Testing second-order perturbation theory for a quadratic-plus-quartic potential on the line

(a) A particle on the line has H = −d²/dx² + V with V = x⁴/20 + 3x² (ħ²/2m = 1). E₀ is its lowest energy. Let C be the energy through second order in P = x⁴/20 + 2x². First order is too high and the second-order term is negative, which suggests E₀ ≥ C. Prove or refute this.
(b) As in (a), with V = x⁴/20 + 6x².

Bounds are rounded outwards (lower ones down, upper ones up), and in the proof C is rounded towards E₀. Gaps and percentages come from the rounded numbers as printed.

(a) The ground state has no node, so work among even states. By symmetry all formulas are written for x > 0.

Without P the state is φ = e^(−x²/2), at energy 1. Averaging over the normalized φ², ⟨xⁿ⁺²⟩/⟨xⁿ⟩ = (n + 1)/2, so ⟨x²⟩ = 1/2, ⟨x⁴⟩ = 3/4, ⟨x⁶⟩ = 15/8 and ⟨x⁸⟩ = 105/16. Then the first order is ⟨x⁴/20 + 2x²⟩ = 3/80 + 1 = 83/80. The correction gφ solves −g″ + 2xg′ = −x⁴/20 − 2x² + 83/80, and matching powers gives g = −x⁴/160 − 83x²/160. The second order is
  ⟨g(P − 83/80)⟩ = ⟨−x⁸/3200 − 123x⁶/3200 − 13197x⁴/12800 + 6889x²/12800⟩ = −21/10240 − 369/5120 − 39591/51200 + 6889/25600 = −3701/6400
so C = 1 + 83/80 − 3701/6400 = 9339/6400 < 1.45922.

For real W(x), integrating ‖ψ′ + Wψ‖² by parts gives H = A†A + U, with A = d/dx + W and U = V + W′ − W² (W(0) = 0 leaves no boundary term). As A†A ≥ 0, E₀ ≥ inf U, and a number lies under U if the difference can be written with no negative term. With W = ax, U = x⁴/20 + (3 − a²)x² + a, and inf U is largest near a = 1.74. For W = 7x/4,
  W′ = 7/4 and W² = 49x²/16
  U = x⁴/20 − x²/16 + 7/4
  U − 83/48 = x⁴/20 − x²/16 + 1/48 = (1/20)(x² − 5/8)² + 1/768 ≥ 0
so E₀ ≥ 83/48 > 1.72916. That exceeds C, so the claim is true here.

Upper bound. The mean energy of any trial state is at least E₀. The state ψ = e^(−ax²/2) has ⟨xⁿ⁺²⟩/⟨xⁿ⟩ = (n + 1)/(2a), and kinetic energy a/2. So ⟨H⟩ = a/2 + 3/(80a²) + 3/(2a), which has a minimum near a = 1.76, and a = 7/4 gives E₀ ≤ 7/8 + 3/245 + 6/7 = 3419/1960 < 1.74439.

So 1.72916 ≤ E₀ ≤ 1.74439, a gap of 0.87% of the zero-point energy. Numerically (uncertified) E₀ ≈ 1.744348. On the same scale the lower bound misses it by 0.87%, and the upper by 0.0024%. C ≈ 1.459219 lies below the numerical E₀ by 16% of that scale.

(b) Without P the state is φ = e^(−x²), at energy 2. Averaging over the normalized φ², ⟨xⁿ⁺²⟩/⟨xⁿ⟩ = (n + 1)/4, so ⟨x²⟩ = 1/4, ⟨x⁴⟩ = 3/16, ⟨x⁶⟩ = 15/64 and ⟨x⁸⟩ = 105/256. Then the first order is ⟨x⁴/20 + 2x²⟩ = 3/320 + 1/2 = 163/320. The correction gφ solves −g″ + 4xg′ = −x⁴/20 − 2x² + 163/320, and matching powers gives g = −x⁴/320 − 163x²/640. The second order is
  ⟨g(P − 163/320)⟩ = ⟨−x⁸/6400 − 243x⁶/12800 − 51997x⁴/102400 + 26569x²/204800⟩ = −21/327680 − 729/163840 − 155991/1638400 + 26569/819200 = −13781/204800
so C = 2 + 163/320 − 13781/204800 < 2.44209.

With W = ax, U = x⁴/20 + (6 − a²)x² + a, and inf U is largest near a = 2.45. For W = 49x/20,
  W′ = 49/20 and W² = 2401x²/400
  U = x⁴/20 − x²/400 + 49/20
  U − 306/125 = x⁴/20 − x²/400 + 1/500 = (1/20)(x² − 1/5)² + 7x²/400 ≥ 0
so E₀ ≥ 306/125 = 2.448. That exceeds C, so the claim is true here.

Upper bound. The state ψ = e^(−ax²/2) has ⟨xⁿ⁺²⟩/⟨xⁿ⟩ = (n + 1)/(2a), and kinetic energy a/2. So ⟨H⟩ = a/2 + 3/(80a²) + 3/a, which has a minimum near a = 2.46, and a = 49/20 gives E₀ ≤ 49/40 + 15/2401 + 60/49 < 2.45574.

So 2.44800 ≤ E₀ ≤ 2.45574, a gap of 0.32% of the zero-point energy. Numerically (uncertified) E₀ ≈ 2.455703. On the same scale the lower bound misses it by 0.31%, and the upper by 0.0015%. C ≈ 2.442085 lies below the numerical E₀ by 0.55% of that scale.